Four electrons in a double well, in one dimension

Four electrons (ħ = m = 1) move in the continuum on the whole line, in the potential v(x) = −7 exp(−(x + 1)²/0.5625) − 6 exp(−(x − 1)²/0.5625). They have the softened Coulomb repulsion w(r) = 1/√(r² + 0.0625). E is the lowest singlet.

Bounds, including those on v and orbital energies, are rounded outwards (lower ones down, upper ones up). Gaps come from the printed numbers.

Cutting the line at ±6 with Neumann conditions can only lower E, and v ≥ −0.001 outside. With one, two, three or four electrons out there, their repulsion dropped and the rest bounded as below, the energy is at least −10.561 − 0.001 = −10.562, −8.469 − 2 × 0.001 = −8.471, −4.906 − 3 × 0.001 = −4.909 or −4 × 0.001 = −0.004. So a lower bound for |x| < 6 holds on the whole line, up to −10.562.

Inside the cuts, orbitals 1 to 7 have energies of at least −4.906, −4.073, −1.689, −0.602, 0.048, 0.085, 0.418. Dropping w gives E ≥ −2 × 4.906 − 2 × 4.073 = −17.958.

A preliminary trial state gives E ≤ −11.22. Bazley's inequality w ≥ P[P(w + c)⁻¹P]⁻¹P − c holds for any projection P and shift c > 0. If P keeps the orbital products with energy under the cutoff −11.22 + 6c, all others stay at or above −11.22, and a finite matrix gives the bound. Projected singly, the pairs in the orbitals (1,1,2,2), even or odd under exchange, would trade means for harmonic means:
pair | number | ⟨w⟩ | 1/⟨1/(w + 0.2)⟩ − 0.2
(1,1) even | 1 | 2.298 | 1.787
(1,2) odd | 3 | 0.660 − 0.097 ≈ 0.563 | 0.520
(1,2) even | 1 | 0.660 + 0.097 ≈ 0.757 | 0.573
(2,2) even | 1 | 2.224 | 1.637
First order is about −17.958 + 2.298 + 3 × 0.563 + 0.757 + 2.224 ≈ −10.990. The cutoff −10.02 keeps 44 singlets and gives −11.661. The best trial state's main configurations in the first eight orbitals have these uncertified weights.
orbitals | energy | in that matrix's lowest state | in the best trial state (hard-wall orbitals)
(1,1,2,2) | −2 × 4.906 − 2 × 4.073 = −17.958 | 0.9580 | 0.9364
(1,1,2,4) | −2 × 4.906 − 4.073 − 0.602 = −14.487 | 0.0160 | 0.0195
(1,2,2,3) | −4.906 − 2 × 4.073 − 1.689 = −14.741 | 0.0087 | 0.0080
(1,2,2,4) | −4.906 − 2 × 4.073 − 0.602 = −13.654 | 0.0031 | 0.0049
(1,1,2,3) | −2 × 4.906 − 4.073 − 1.689 = −15.574 | 0.0044 | 0.0032
(1,2,2,7) | −4.906 − 2 × 4.073 + 0.418 = −12.634 | 0.0012 | 0.0026
(2,2,3,3) | −2 × 4.073 − 2 × 1.689 = −11.524 | 0.0011 | 0.0026
all others | – | 0.0075 | 0.0228

Rayleigh–Ritz with walls at ±6 gives upper bounds, and gaps are relative to w's effect, 6.68.
c | cutoff | Neumann states | lower | upper | gap | time
0.2 | −10.02 | 44 | −11.67 | −11.21 | 6.9% | 0.095 s
0.5 | −8.22 | 107 | −11.55 | −11.23 | 4.8% | 0.13 s
1 | −5.22 | 313 | −11.44 | −11.26 | 2.7% | 0.25 s
2 | 0.78 | 1543 | −11.351 | −11.276 | 1.1% | 2.1 s
So −11.351 ≤ E ≤ −11.276. Removing electrons in turn (the least spin is lowest, by Lieb–Mattis) leaves three electrons in [−10.561, −10.509], costing 0.715 to 0.842, then two electrons in [−8.46817, −8.46809], costing 2.04083 to 2.09291, then one electron in [−4.90568, −4.90567], costing 3.56241 to 3.56250.

Other repulsions give:
w | E
0.1/√(r² + 0.0625) | [−17.2653, −17.2620]
0.25/√(r² + 0.0625) | [−16.246, −16.230]
0.5/√(r² + 0.0625) | [−14.579, −14.539]
1.5/√(r² + 0.0625) | [−9.05, −8.17]